The ground-state spin of Fe₆Cu₄ as a supertetrahedron

Sites 1, 2, 3, 4 are Cu²⁺ (s = 1/2); sites 5…10 are Fe³⁺ (s = 5/2). H = Σ J Sᵢ·Sⱼ over 24 bonds (model values, cm⁻¹):
J = 40 on 1–5, 1–6, 1–7, 2–5, 2–8, 2–9, 3–6, 3–8, 3–10, 4–7, 4–9, 4–10
J = 20 on 5–6, 5–7, 5–8, 5–9, 6–7, 6–8, 6–10, 7–9, 7–10, 8–9, 8–10, 9–10
Without diagonalizing, which total spin from 0 to 17 has the least energy E(S)? M is the total Sᶻ.

Bounds are rounded outwards (lower ones down, upper ones up) unless marked “about”. Differences and the percentage come from the printed bounds.

Lieb–Mattis fails on the loop 1–5–6–1, with its 3 antiferromagnetic bonds. A best collinear state turns 3, 4, 5, 7, 8 down and frustrates 1–6, 2–9, 3–8, 4–7, 5–7, 5–8, 6–10, 9–10, for an energy −2100 + 2×700 = −700 and |M| = 0. Others tie with it at |M| = 3.

S(A) sums the spins on the sites A, and a ⊗ b → c gives the sizes of two spins and of their sum. In a coupled state Sᵢ acts as gᵢS(A) (projection theorem), with g = 1 at first. Joining A to B adds the energy K times the product S(A)·S(B), where K = Σ J gᵢgⱼ over the bonds between them:
  Align S(1,2) to 1: g = 1/2.
  Align S(3,4) to 1: g = 1/2.
  Align S(6,9) to 5: g = 1/2.
  Align S(7,8) to 5: g = 1/2.
  S(1,2) with S₅, 1 ⊗ 5/2 → 3/2: product (3.75 − 2 − 8.75)/2 = −3.5, K = 2×40×(1/2) = 40, energy −140; g scales by (2 − 3.5)/3.75 = −2/5 and 7/5.
  S(3,4) with S₁₀, 1 ⊗ 5/2 → 3/2: product (3.75 − 2 − 8.75)/2 = −3.5, K = 2×40×(1/2) = 40, energy −140; g scales by (2 − 3.5)/3.75 = −2/5 and 7/5.
  S(1,2,5) with S(3,4,10), 3/2 ⊗ 3/2 → 3: product (12 − 3.75 − 3.75)/2 = 2.25, K = 0, energy 0; g scales by 1/2 and 1/2.
  S(6,9) with S(7,8), 5 ⊗ 5 → 3: product (12 − 30 − 30)/2 = −24, K = 4×20×(1/2)×(1/2) = 20, energy −480; g scales by 1/2 and 1/2.
  S(1…5,10) with S(6,7,8,9), 3 ⊗ 3 → 0: product (0 − 12 − 12)/2 = −12, K = 8×40×(−1/10)×(1/4) + 8×20×(1/4)×(7/10) = 20, energy −240.
So min E ≤ −2×140 − 480 − 240 = −1000, with S = 0. A matrix-product state certifies E(0) ≤ −1012.9. Any sector with a lower bound above that is out.

Split H − 200M into solvable pieces, whose minima add up to a lower bound. M′ is a piece's own M:
  4 S₁·S(5,6,7) is least at 1/2 ⊗ 15/2 → 7: 4×(−4.25) = −17; likewise S₂·S(5,8,9), S₃·S(6,8,10) and S₄·S(7,9,10)
  16 S₅·S(1,2) − 40M′ is least at 5/2 ⊗ 1 → 3/2: 16×(−3.5) − 40×(3/2) = −116; likewise S₆·S(1,3), S₇·S(1,4), S₈·S(2,3), S₉·S(2,4) and S₁₀·S(3,4)
  10 S(1,5,6,7)² − 80M′ is least at spin 3: 10×12 − 80×3 = −120; likewise S(2,5,8,9)², S(3,6,8,10)² and S(4,7,9,10)²
Bonds in several pieces get their full J: 20 + 16 + 4 = 40 on 1–5 (and bonds equivalent by symmetry). The pieces' fields total 80 + 3×40 = 200 on 1, 2, 3, 4; 2×80 + 40 = 200 on 5…10. Subtract the squares' s(s+1) terms, 1080. The sum is −4×17 − 6×116 − 4×120 − 1080 = −2324, so at M = S, E(S) ≥ −2324 + 200S. That reaches −1012.9 at S ≈ 6.56, and excludes S ≥ 7.

A moment bound minimizes ⟨H⟩ requiring only ⟨O†O⟩ ≥ 0 for spin polynomials O of a given degree (at degree 3, scalars and vectors on connected sites), and that S² acts as S(S+1) in the moments used. Optimality adds two facts about a sector's lowest state: ⟨[H, Sᵢ·Sⱼ×Sₖ]⟩ = 0, and ⟨[O, [H, O]]⟩ ≥ 0 for O = Σ c Sᵢ·Sⱼ. Certified bounds on E(S) (costs are for S = 0), with a dash where one wasn't run:
S | multiplets | degree 1 (5 moments, <0.1 s) ≥ | degree 2 (57, <0.1 s) ≥ | + optimality (57, 0.1 s) ≥ | + degree 3 (416, 1 s) ≥ | trial ≤
0 | 1642 | −1170.1 | −1038.0 | −1033.0 | −1019.7 | −1012.9
1 | 4698 | −1150.1 | −1019.0 | −1014.9 | −1003.4 | −995.0
2 | 7130 | −1110.1 | −980.3 | – | – | –
3 | 8682 | −1050.1 | −921.6 | – | – | –
4 | 9258 | −970.1 | – | – | – | –
5 | 8922 | −870.1 | – | – | – | –
6 | 7883 | −750.1 | – | – | – | –
The spins not listed are already excluded.

Degree 1 removes S = 4, 5 and 6; degree 2 removes S = 2 and 3; optimality removes none; degree 3 removes S = 1. E(0) is enclosed to 6.8 cm⁻¹ (0.67% of 1012.9). So the ground state has S = 0. The lowest level of another spin lies between −1003.4 + 1012.9 = 9.5 and −995 + 1019.7 = 24.7 cm⁻¹ higher. In H − hM, no higher spin crosses before h = 9.5 cm⁻¹, about 10 T at g = 2 (0.9337 cm⁻¹ per tesla).

Uncertified, symmetrized ⟨Sᵢ·Sⱼ⟩ at S = 0 in the last relaxation (trial state in brackets), for one bond of each symmetry class: −0.44 (−0.42) on 1–5, −3.37 (−3.37) on 5–6.